Sums of squares for a spin-½ chain of period two with XIZ and ZX terms

Each cell n ∈ ℤ has two spins ½, with Pauli matrices (Xₙ, Yₙ, Zₙ) and (X′ₙ, Y′ₙ, Z′ₙ), and

H = Σₙ [−X′ₙZ′ₙ₊₁ − Z′ₙXₙ₊₁].

Bound the ground-state energy per cell, e, by writing H as a constant plus squares.

Bounds are rounded outwards (lower ones down, upper ones up), but values after ≈ are rounded to the nearest. Gaps come from the printed numbers.

Term by term, e ≥ −2. Anticommuting terms do better: (−X′₁Z′₂ − Z′₁X₂)² = 2, so e ≥ −√2 ≥ −1.415.

A square A†A has a nonnegative mean, and a Pauli string's lies in [−1, 1]. Write ≃ for equality once summed over translates.
A = 7 − 5Z′₁X₂ − 5X′₁Z′₂ has A†A = 99 − 70Z′₁X₂ − 70X′₁Z′₂.
The summand of H is then ≃ (1/70) A†A − 99/70, so e ≥ −99/70 ≈ −1.4143. That does no better than the anticommuting sets.

Matrix-product states of bond dimension χ give e ≤ −1.3372 (χ = 2) and −1.3373 (χ = 4 to 32). The best product state found has −1.2990, which puts the correlation energy at about 0.0383. Gaps to −1.3373 below are fractions of that.

A semidefinite program finds the best squares built from all strings, of limited length, in a window of sites (ordered 1, 1′, 2, …), with leftover terms of H bounded by their size:

most factors | most sites spanned | window | strings | e ≥ | gap | time
1 | 1 | 4 | 13 | −2 | 17× | 0.01 s
1 | 1 | 12 | 37 | −2 | 17× | 0.01 s
2 | 2 | 4 | 40 | −1.41422 | 201% | 0.02 s
2 | 2 | 10 | 112 | −1.41422 | 201% | 0.03 s
2 | 3 | 6 | 100 | −1.380 | 111% | 0.04 s
3 | 3 | 4 | 112 | −1.41422 | 201% | 0.06 s
3 | 3 | 6 | 208 | −1.367 | 78% | 0.08 s
2 | 3 | 10 | 184 | −1.364 | 70% | 0.05 s
3 | 3 | 8 | 304 | −1.3429 | 15% | 0.09 s
3 | 3 | 12 | 496 | −1.3425 | 14% | 0.1 s
3 | 4 | 6 | 397 | −1.367 | 78% | 0.1 s
4 | 4 | 6 | 640 | −1.367 | 78% | 0.1 s
4 | 4 | 8 | 1024 | −1.3421 | 13% | 0.2 s

So −1.3421 ≤ e ≤ −1.3373. The lower bound comes from the row (4, 4, 8), by a separate certificate that is not printed.

uncertified mean | best row's optimum | trial state
X′ₙZ′ₙ₊₁ | 0.527 | 0.513
Z′ₙXₙ₊₁ | 0.815 | 0.824